Two qubits with XY exchange, and one mode with transverse coupling

With Pauli matrices X, Y, Z and an untruncated oscillator a, in units of a's quantum,
H = Z₁ + 2Z₂ − 0.5(X₁X₂ + Y₁Y₂) + a†a + 0.4(X₁ + X₂)(a + a†).
Bound the ground energy E from below, by sums of squares and by constraints on the ground state's moments.

Bounds are rounded outwards (lower ones down, upper ones up). Gaps and percentages come from the printed numbers.

H is real and commutes with Z₁Z₂(−1)^(a†a). A Ritz state with up to 8 quanta gives E ≤ −3.13062357, which is S ≈ 0.131 below the uncoupled level at −3.000. Dropping the square A†A with A = 0.4(X₁ + X₂) + a leaves −0.32 + Z₁ + 2Z₂ − 0.82X₁X₂ − 0.5Y₁Y₂, so E ≥ −3.3371, a gap of 1.6 S.

Any other squares A†A may be dropped too, if what remains acts on the qubits alone. Letting A combine a, a† and qubit operators of the same symmetry gives −3.1356, closing 98% of that gap. Further terms in A, the best pair first, with the runners-up in brackets:
X₁X₂a and X₁X₂a†: −3.13075, 99.9% closed (in their place, the pair with Z₁a would reach about −3.13098 and that with Z₁Z₂a −3.13111).

Pruned and rounded, such a certificate is H = R + Σ Qᵢⱼvᵢ†vⱼ, with Q positive semidefinite and given by its lower triangle:
v = (X₁, X₂, iY₂, X₁Z₂, iY₁Z₂, iZ₁Y₂, a, X₁X₂a, X₁X₂a†),
Q = [0.334; 0.391, 0.646; −0.205, −0.335, 0.235; 0.525, 0.743, −0.372, 1.033; −0.225, −0.382, 0.178, −0.503, 0.27; 0.167, 0.304, −0.11, 0.398, −0.221, 0.21; 0.103, 0.136, −0.136, −0.045, 0.055, −0.068, 0.463; 0.134, 0.097, 0.054, 0.129, −0.064, 0.058, 0, 0.462; 0.13, 0.2, −0.099, 0.265, −0.132, 0.113, 0, 0, 0.075].
Expanding reproduces H's terms with oscillators, here up to adjoints:
X₁a: 0.103 + 0.097 + 0.2 = 0.4
X₂a: 0.134 + 0.13 + 0.136 = 0.4
a†a: 0.463 + 0.462 + 0.075 = 1
iY₂a: 0.136 + 0.129 − 0.265 = 0
X₁Z₂a: −0.054 + 0.099 − 0.045 = 0
iY₁Z₂a: −0.055 − 0.058 + 0.113 = 0
iZ₁Y₂a: 0.064 − 0.132 + 0.068 = 0
What remains is R = −2.803 + 0.214Z₁ + 0.28Z₂ − 0.096X₁X₂ − 0.07Y₁Y₂ + 0.158Z₁Z₂, whose lowest eigenvalue gives E ≥ −3.14. This short version closes 95% of the first gap.

Allowing every A that is linear in the oscillator is the same as minimizing ⟨H⟩ over moments of degree 2 with all ⟨A†A⟩ ≥ 0, and gives −3.13062364. An eigenstate also has ⟨[H, O]⟩ = 0.
A ground state has ⟨O†[H, O]⟩ ≥ 0 as well, since O cannot lower its energy. One case limits the fourth moment:
O = a²: ⟨0.8(X₁a†²a + X₂a†²a) + 2a†²a²⟩ ≤ 0.

In the table O runs over the products whose commutator fits the degree, and ⟨Oᵢ†[H, Oⱼ]⟩ is a positive matrix.
constraints | moments | lower bound | gap/S | time
degree 2: squares | 27 | −3.13062364 | 5.3e-7 | 8 ms
and [H, O] | 27 | −3.13062360 | 2.3e-7 | 10 ms
and O†[H, O] | 27 | −3.13062360 | 2.3e-7 | 30 ms
degree 4: squares alone | 65 | −3.13062364 | 5.3e-7 | 10 ms
and O†[H, O] for O = a² | 65 | −3.13062363 | 4.6e-7 | 20 ms
and [H, O] | 65 | −3.13062360 | 2.3e-7 | 20 ms
and O†[H, O] | 65 | −3.13062358* | 7.6e-8 | 50 ms
*Proved, but the solver was too inaccurate to tell whether these constraints give more.
Squares of degree 4 alone gain nothing, as their quartic terms cannot cancel. The solver's residuals are bounded with the ground state's ‖aᵏψ‖ ≤ 0.8ᵏ, which follows from taking those powers for O. Maximizing ⟨H⟩ under the last row's constraints gives E ≤ −3.1306235 with no trial state.

With ⟨H⟩ held below the Ritz bound, the sixth row encloses these moments of the equal mixture of ground states:
moment | first row's optimum (uncertified) | proved
⟨Z₁⟩ | −0.926 | [−0.9257, −0.9256]
⟨Z₂⟩ | −0.965 | [−0.9650, −0.9649]
⟨X₁X₂⟩ | 0.094 | [0.0935, 0.0936]
⟨Y₁Y₂⟩ | 0.004 | [0.0039, 0.0040]
⟨X₁a⟩ | −0.220 | [−0.2204, −0.2203]
⟨X₂a⟩ | −0.155 | [−0.1551, −0.1550]
⟨a²⟩ | 0.150 | [0.1501, 0.1502]
⟨a†a⟩ | 0.074 | [0.0740, 0.0741]